Where the heavier nuclei go in HeH₄⁵⁺ as a piece of the face-centred cubic lattice

Sites 1–5 are fixed at (0,0,1), (0,1,0), (0,2,1), (1,1,1) and (2,2,1), in units of 1.8/√2. Arrangement I has He on 1; II has He on 2; III has He on 3; IV has He on 4; V has He on 5. The other sites hold protons. An electron in ℝ³ has H = −½Δ − Σ Zᵢ/rᵢ in atomic units, Zᵢ being the 5 charges and rᵢ its distances to them. How do I, II, III, IV and V rank by the ground energy E, and by E + U with the nuclear repulsion U?

Bounds are rounded outwards (lower ones down, upper ones up). Differences and the percentage come from the printed bounds.

First, each one's point group, its repulsion, and the upper bound from an atomic orbital exp(−Zᵢrᵢ) on the best site:
I (C₁): U = 8/1.8 + 3/√6.48 + 1/√9.72 + 2/3.6 is in [6.49926, 6.49927]. Site 1 feels the potential 2/1.8 + 1/2.55 + 1/3.6 ≈ 1.78, and gives E ≤ −3.77.
II (C₁): U = 9/1.8 + 2/√6.48 + 2/√9.72 + 1/3.6 is in [6.70495, 6.70496]. Site 2 feels the potential 3/1.8 + 1/3.12 ≈ 1.99, and gives E ≤ −3.98.
III (C₁): U = 8/1.8 + 4/√6.48 + 1/√9.72 + 1/3.6 is in [6.61432, 6.61433]. Site 3 feels the potential 2/1.8 + 2/2.55 ≈ 1.90, and gives E ≤ −3.89.
IV (C₁): U = 10/1.8 + 2/√6.48 + 1/√9.72 + 1/3.6 is in [6.93975, 6.93976]. Site 4 feels the potential 4/1.8 ≈ 2.22, and gives E ≤ −4.21.
V (C₁): U = 7/1.8 + 3/√6.48 + 2/√9.72 + 2/3.6 is in [6.26445, 6.26446]. Site 5 feels the potential 1/1.8 + 1/2.55 + 1/3.12 + 1/3.6 ≈ 1.55, and gives E ≤ −3.54.

By Lieb's monotonicity theorem, E can't fall if none of the 10 distances shrinks. No matching of equal nuclei does that for any two of I, II, III, IV and V.

Write E = −k²/2. Relative to −½Δ + k²/2, each k/rᵢ has the eigenvalue 1/n on the nth shell of Sturmians (hydrogen orbitals with exponent k) about its site. Raising these to 1/(N+1) past shell N can only strengthen the attraction, and dropping them only weaken it, so finite matrices enclose E (Birman–Schwinger). The table has these enclosures, and how many of the 10 pairs they order.
N | I | II | III | IV | V | by E | by E+U | time
2 | [−5.57, −2.61] | [−5.58, −2.73] | [−5.58, −2.65] | [−5.59, −2.81] | [−5.57, −2.39] | 0 | 0 | 60 ms
4 | [−4.24, −3.50] | [−4.35, −3.71] | [−4.27, −3.63] | [−4.46, −3.95] | [−4.10, −3.28] | 0 | 0 | 0.1 s
6 | [−4.01, −3.74] | [−4.17, −3.95] | [−4.09, −3.88] | [−4.33, −4.17] | [−3.79, −3.49] | 5 | 0 | 0.4 s
9 | [−3.930, −3.841] | [−4.108, −4.036] | [−4.025, −3.954] | [−4.286, −4.231] | [−3.70, −3.58] | 10 | 0 | 5.7 s

N = 9 leaves open I/II, I/III, I/IV, I/V, II/III, II/IV, II/V, III/IV, III/V, IV/V in E + U. The ground state is invariant under its point group, and the same shells give a floor ρ under the second invariant level. So an invariant Gaussian trial function with variance σ² has Temple's E ≥ ⟨H⟩ − σ²/(ρ − ⟨H⟩).
I: 565 functions (8.9 s) give E ≤ ⟨H⟩ ≤ −3.894316 and σ² ≤ 0.000103; with ρ = −3.12, E(I) ≥ −3.894316 − 0.000103/0.774316 ≥ −3.89445.
II: 565 functions (8.9 s) give E ≤ ⟨H⟩ ≤ −4.079666 and σ² ≤ 0.000117; with ρ = −3.05, E(II) ≥ −4.079666 − 0.000117/1.029666 ≥ −4.07978.
III: 565 functions (8.8 s) give E ≤ ⟨H⟩ ≤ −3.996322 and σ² ≤ 0.000114; with ρ = −3.09, E(III) ≥ −3.996322 − 0.000114/0.906322 ≥ −3.99645.
IV: 565 functions (9.0 s) give E ≤ ⟨H⟩ ≤ −4.264256 and σ² ≤ 0.000159; with ρ = −2.97, E(IV) ≥ −4.264256 − 0.000159/1.294256 ≥ −4.26438.
V: 565 functions (9.1 s) give E ≤ ⟨H⟩ ≤ −3.647628 and σ² ≤ 0.000107; with ρ = −3.17, E(V) ≥ −3.647628 − 0.000107/0.477628 ≥ −3.64786.

With the best bounds above, the differences in E are II − IV in [0.18447, 0.18472], III − II in [0.08321, 0.08346], I − III in [0.10187, 0.10214] and V − I in [0.24645, 0.24683]. So IV < II < III < I < V. The widest enclosure is 0.038% of the least difference between IV and V, 0.616396. The differences in E + U are V − I in [0.01163, 0.01203], III − V in [0.00103, 0.00142], II − III in [0.00716, 0.00743] and IV − II in [0.05007, 0.05034]. So I < V < III < II < IV. I beats V although its nuclei repel more.